Barta's rule for the t–J model on a triangle with a tail

The bonds ⟨ij⟩ are 1–2, 1–3, 2–3, 3–4. N electrons, at most one to a site, hop with amplitude −t and interact by Σ J(Sᵢ·Sⱼ − nᵢnⱼ/4). Does Barta's rule, that E₀ ≥ min Hψ/ψ for positive ψ, apply to the lowest level E₀ of the sector named? Enclose that level.
  (a) N = 3; t = −2; J = 1; Sᶻ = 1/2; odd under the site swap (1 2)
  (b) N = 3; t = −1; J = 1; Sᶻ = 1/2; odd under the site swap (1 2)
  (c) N = 3; t = −2 on 1–2, −1 on 3–4 and 1 elsewhere; J = 2 on 1–2 and 1 elsewhere; Sᶻ = 1/2; odd under the site swap (1 2)

Bounds are rounded outwards (lower ones down, upper ones up). Percentages come from the rounded numbers as printed.

(a) Label an empty site 0, and order the creation operators by site, ↑ before ↓. A symmetry relabels them, and reordering gives a sign. The amplitudes (with their weights) are ψ₁ on ↑↑↓0 (1), ψ₂ on ↑↑0↓ (1), ψ₃ on ↑↓↑0 (2), ψ₄ on ↑↓0↑ (2), ψ₅ on ↑0↑↓ (2), ψ₆ on ↑0↓↑ (2), ψ₇ on ↓0↑↑ (2). The weight w counts the configurations that share an amplitude, up to a sign. H is symmetric for the squared norm Σ wψ², and ⟨H⟩ = Σ wψ(Hψ)/Σ wψ². Now
  (Hψ)₁ = −ψ₁ + 2ψ₂ + ψ₃
  (Hψ)₂ = 2ψ₁ + 4ψ₅
  (Hψ)₃ = (1/2)ψ₁ − (1/2)ψ₃ + 2ψ₄
  (Hψ)₄ = 2ψ₃ + 2ψ₆ + 2ψ₇
  (Hψ)₅ = 2ψ₂ − (5/2)ψ₅ + (1/2)ψ₆
  (Hψ)₆ = 2ψ₄ + (1/2)ψ₅ − 3ψ₆ + (1/2)ψ₇
  (Hψ)₇ = 2ψ₄ + (1/2)ψ₆ − (5/2)ψ₇
The rule needs every off-diagonal element of H to be negative or zero. Around ψ₆ → ψ₄ → ψ₇ → ψ₆ the elements are 2, 2, 1/2. An odd number are positive, and changing the signs of amplitudes keeps the elements' product. So they cannot all be made negative, and the rule does not apply.

For an upper bound, ψ = (−4, 7, 2, −4, −7, 5, 2) has Hψ = (20, −36, −11, 18, 34, −51/2, −21/2) and ⟨H⟩ = (−80 − 252 − 44 − 144 − 476 − 255 − 42)/(16 + 49 + 8 + 32 + 98 + 50 + 8) = −431/87 ≤ −4.9540. Yet (2, 3, 2, 3, 1, 1, 1) goes to (6, 8, 6, 8, 4, 4, 4), from which the rule would give the false E₀ ≥ 8/3.

Making every off-diagonal element negative can only lower E₀, as replacing ψ by |ψ| shows, and then the rule holds. That matrix maps (5, 8, 5, 10, 8, 12, 9) to (−26, −42, −25, −52, −42, −129/2, −97/2), so E₀ ≥ −97/18 ≥ −5.3889. Completing squares keeps the signs:
  ⟨ψ|H + 5|ψ⟩ = (1/4)(4ψ₁ + 2ψ₂ + ψ₃)² + (1/5)(4ψ₂ + 5ψ₅ + ψ₆)² + (1/5)(4ψ₄ + ψ₆ + 5ψ₇)² + (1/80)(8ψ₂ − 5ψ₃ − 8ψ₆)² + (2/85)(10ψ₃ + 17ψ₄ + 8ψ₆)² + (1/1496)(−81ψ₃ + 44ψ₆)² + (299/176)ψ₃² ≥ 0,
so E₀ ≥ −5.

Hence −5 ≤ E₀ ≤ −4.9540, a gap of 1.2% of the trial energy's depth below the best unsymmetrized configuration (at −1). Numerically (uncertified) E₀ ≈ −4.9615, so the lower bound has 84% of the slack.

(b) Now
  (Hψ)₁ = −ψ₁ + ψ₂ + ψ₃
  (Hψ)₂ = ψ₁ + 2ψ₅
  (Hψ)₃ = (1/2)ψ₁ − (1/2)ψ₃ + ψ₄
  (Hψ)₄ = ψ₃ + ψ₆ + ψ₇
  (Hψ)₅ = ψ₂ − (3/2)ψ₅ + (1/2)ψ₆
  (Hψ)₆ = ψ₄ + (1/2)ψ₅ − 2ψ₆ + (1/2)ψ₇
  (Hψ)₇ = ψ₄ + (1/2)ψ₆ − (3/2)ψ₇
Around ψ₆ → ψ₄ → ψ₇ → ψ₆ the elements are 1, 1, 1/2, so again the rule does not apply.

For an upper bound, ψ = (−4, 6, 2, −3, −7, 7, 0) has Hψ = (12, −18, −6, 9, 20, −41/2, 1/2) and ⟨H⟩ = (−48 − 108 − 24 − 54 − 280 − 287)/(16 + 36 + 8 + 18 + 98 + 98) = −801/274 ≤ −2.9233. Yet (2, 3, 2, 3, 1, 1, 1) goes to (3, 4, 3, 4, 2, 2, 2), from which the rule would give the false E₀ ≥ 4/3.

With its off-diagonal elements made negative, H maps (4, 5, 4, 7, 6, 11, 7) to (−13, −16, −11, −22, −39/2, −71/2, −23), so E₀ ≥ −23/7 ≥ −3.2858. Better,
  ⟨ψ|H + 3|ψ⟩ = (1/2)(2ψ₁ + ψ₂ + ψ₃)² + (1/3)(2ψ₂ + 3ψ₅ + ψ₆)² + (1/3)(2ψ₄ + ψ₆ + 3ψ₇)² + (1/3)(−ψ₂ + 2ψ₄ + 2ψ₆)² + (1/30)(5ψ₂ − 3ψ₃ + 4ψ₄)² + (3/35)(7ψ₃ + 4ψ₄)² + (10/7)ψ₄² ≥ 0,
so E₀ ≥ −3.

Hence −3 ≤ E₀ ≤ −2.9233, a gap of 4.0% of the trial energy's depth below the best unsymmetrized configuration (at −1). Numerically E₀ ≈ −2.9262, so the lower bound has 96% of the slack.

(c) Now
  (Hψ)₁ = −ψ₁ + ψ₂ + ψ₃
  (Hψ)₂ = ψ₁ − 2ψ₅
  (Hψ)₃ = (1/2)ψ₁ − (1/2)ψ₃ + ψ₄
  (Hψ)₄ = ψ₃ − ψ₆ − ψ₇
  (Hψ)₅ = −ψ₂ − (5/2)ψ₅ + (1/2)ψ₆
  (Hψ)₆ = −ψ₄ + (1/2)ψ₅ − 3ψ₆ + (1/2)ψ₇
  (Hψ)₇ = −ψ₄ + (1/2)ψ₆ − (5/2)ψ₇
Around ψ₆ → ψ₄ → ψ₇ → ψ₆ the elements are −1, −1, 1/2, so again the rule does not apply.

For an upper bound, ψ = (2, −4, −1, 2, −7, 9, −2) has Hψ = (−7, 16, 7/2, −8, 26, −67/2, 15/2) and ⟨H⟩ = (−14 − 64 − 7 − 32 − 364 − 603 − 30)/(4 + 16 + 2 + 8 + 98 + 162 + 8) = −557/149 ≤ −3.7382. Yet (1, 1, 3, 1, 1, 2, 3) goes to (3, −1, 0, −2, −5/2, −5, −15/2), from which the rule would give the false E₀ ≥ −5/2.

With its off-diagonal elements made negative, H maps (2, 4, 2, 5, 6, 11, 7) to (−8, −14, −7, −20, −49/2, −89/2, −28), so E₀ ≥ −49/12 ≥ −4.0834. Better,
  ⟨ψ|H + 4|ψ⟩ = (1/3)(3ψ₁ + ψ₂ + ψ₃)² + (1/3)(−2ψ₂ + 3ψ₅ + ψ₆)² + (1/3)(−2ψ₄ + ψ₆ + 3ψ₇)² + (1/3)(ψ₂ − 2ψ₄ + 2ψ₆)² + (1/18)(6ψ₂ − ψ₃ + 2ψ₄)² + (1/414)(19ψ₃ + 46ψ₄)² + (132/23)ψ₃² ≥ 0,
so E₀ ≥ −4.

Hence −4 ≤ E₀ ≤ −3.7382, a gap of 12% of the trial energy's depth below the best unsymmetrized configuration (at −3/2). Numerically E₀ ≈ −3.7399, so the lower bound has over 99% of the slack.